One proton and three neutrons in the 0g9/2 shell with a delta force: bounds on the lowest T = 1 level

One proton and three neutrons occupy one j = 9/2 orbit, a finite basis of 20 states, as in the simplest model of ⁸⁴Nb on a ⁸⁰Zr core. In MeV,
H = −2 n₀ − 1.55 n₁ − 0.48 n₂ − 0.67 n₃ − 0.25 n₄ − 0.55 n₅ − 0.15 n₆ − 0.6 n₇ − 0.08 n₈ − 1.09 n₉,
where n_J counts the pairs of angular momentum J = 0, …, 9 (isospin 1 for even J, 0 for odd). The pair energies are those of an attractive contact force whose spin-triplet strength is 1.5 times its singlet strength, scaled and rounded. Bound E, the lowest of the 70 levels with isospin T = 1 and any total spin I.

After allowing for any numerical error, bounds are rounded outwards (lower ones down, upper ones up), and the certificate's collected terms down. Gaps and percentages come from the printed numbers.

⟨H⟩ depends only on the mean n_J ≥ 0, so minimizing it under any conditions that every state obeys bounds E from below. There are 4·3/2 = 6 pairs, so E ≥ 6·(−2) = −12. Written as a sum over pairs, T² fixes Y = n₀ + n₂ + n₄ + n₆ + n₈ at T(T + 1)/2 + 3·4·2/8 = 4. These sum rules give −11.10, at n₀ = 4 and n₁ = 2.

The square of the rank-k multipole operator (k = 1, …, 9) can't be negative. Recoupled into pairs, it is G_k = 4 + 2 Σ R_k(J) n_J ≥ 0, with R_k(J) = −10(−1)^J{9/2 9/2 J; 9/2 9/2 k} (a 6j symbol). The isovector one (k ≥ 1) is G′_k = 12 + 2 (Σ_(J even) − 3 Σ_(J odd)) R_k(J) n_J ≥ 0. The SO(5) quasi-spin Casimir gives n₀ = [(4 − v)(22 − v)/4 + t(t + 1) − 2]/10 at seniority v and reduced isospin t. State counting allows (v, t) = (2, 1), (2, 0) and (4, 1), with n₀ = 1, 4/5 and 0, so n₀ ≤ 1.

Of these 19 inequalities the minimum violates seven. Each step imposes the violated one that raises the bound most. Only the closest runners-up are named, and bounds come from the unrounded minima.
1. Imposing n₀ ≤ 1 gives E ≥ −6.54, at n₀ = 1, n₁ = 2 and n₂ = 3. In its place, G₅ (which was −5.6) would give −8.05, G₃ (which was −7.0) would give −8.42 and G₇ (which was −3.5) would give −9.33.
2. G₁ = 4 − (198 n₀ + 190 n₁ + 174 n₂ + 150 n₃ + 118 n₄ + 78 n₅ + 30 n₆ − 26 n₇ − 90 n₈ − 162 n₉)/99 is −64/9 there. Imposing G₁ ≥ 0 gives E ≥ −5.62, at n₀ = 1, n₂ = 3 and n₉ = 2. In its place, G₃ (which was −3.1) would give −6.07 and G′₉ (which was −3.1) would give −6.26.
3. G₉ = 4 − (92378 n₀ − 75582 n₁ + 50388 n₂ − 27132 n₃ + 11628 n₄ − 3876 n₅ + 969 n₆ − 171 n₇ + 19 n₈ − n₉)/46189 is −1.27 there. Imposing G₉ ≥ 0 gives E ≥ −5.59, at n₀ = 1, n₁ ≈ 0.412, n₂ ≈ 2.45, n₈ ≈ 0.549 and n₉ ≈ 1.59. In its place, G′₁ (which was −5.1) would give −5.60.
Now all 19 hold. For a certificate, subtract the conditions with rounded multipliers, collect terms, and give all 6 pairs the lowest coefficient:
H ≥ H − 1.464 (1 − n₀) − 0.1403 G₁ − 0.02373 G₉ − 1.112 (Y − 4)
≥ 2.327 − 1.320 n₀ − 1.320 n₁ − 1.320 n₂ − 0.472 n₃ − 1.189 n₄ − 0.442 n₅ − 1.219 n₆ − 0.637 n₇ − 1.320 n₈ − 1.320 n₉
≥ 2.327 − 6·1.320 ≥ −5.60. The unrounded certificate, which isn't printed, proves the stronger −5.59.
Leaving out one group at a time, the linear program falls to −6.86 without seniority and to −6.26 without the odd-rank G_k, and can spare the G′_k or the even-rank G_k.

Trial states in this sector bound E from above. The best T = 1 vector in 88 determinants (10 ms), with n_J ≈ 0.85, 0.37, 0.59, 0.07, 0.61, 0.10, 0.42, 0.28, 1.53, 1.18, gives E ≤ −4.45. The best vector's excess of 1.15 MeV over −5.60 comes from the certificate's terms (multiplier times value in the unrounded state), led by 0.1403·2.91 for G₁ (36%), 1.464·0.145 for (1 − n₀) (18%), 0.683·0.278 for n₇ (17%), 0.878·0.101 for n₅ (8%) and 0.131·0.608 for n₄ (7%).

For O of the form a†a†a† (T1) or a†a†a (T2), the three-body terms of O†O + OO† ≥ 0 cancel, which leaves 49 matrix conditions on the n_J, of size ≤ 10. Step 3 violates eleven, above all T2 at rank 9/2 and isospin 1/2. That one implies −49 n₀ + 196 n₁ − 27 n₂ + 144 n₃ + 13 n₄ + 79 n₅ + 31 n₆ + 19 n₇ + 41 n₈ − 21 n₉ ≥ 0, where step 3 has −45, and this cut alone gives −5.56. With all 49, a minimum (uncertified) has n_J ≈ 1.00, 0.57, 1.85, 0.00, 0.40, 0.00, 0.12, 0.00, 0.62, 1.43.
conditions | E ≥ | gap | time
sum rules | −11.10 | 346% | <1 ms
linear program | −5.59 | 59% | 1 ms
+ T1 | −5.59 | 59% | 20 ms
+ T2 | −5.51 | 55% | 70 ms
Gaps to the upper bound are shares of the 1.92 MeV of binding below −2.53, the mean energy of all T = 1 states. So −5.51 ≤ E ≤ −4.45 MeV, with the lower bound from the T2 row, whose own certificate isn't printed.

With one proton, other numbers of neutrons and the least isospin that each allows, the two lower bounds and the upper one are:
neutrons | levels | linear program | + T1, T2 | E ≤
1 | 5 | −1.55 | −1.55 | −1.54
2 | 25 | −4.35 | −4.30 | −3.68
3 | 70 | −5.59 | −5.51 | −4.45
4 | 126 | −7.93 | −7.85 | −6.69
5 | 156 | −9.06 | −8.92 | −7.46
The second difference E(2) + E(4) − 2E(3) is therefore between −3.25 and 0.65 MeV. Its sign is left open.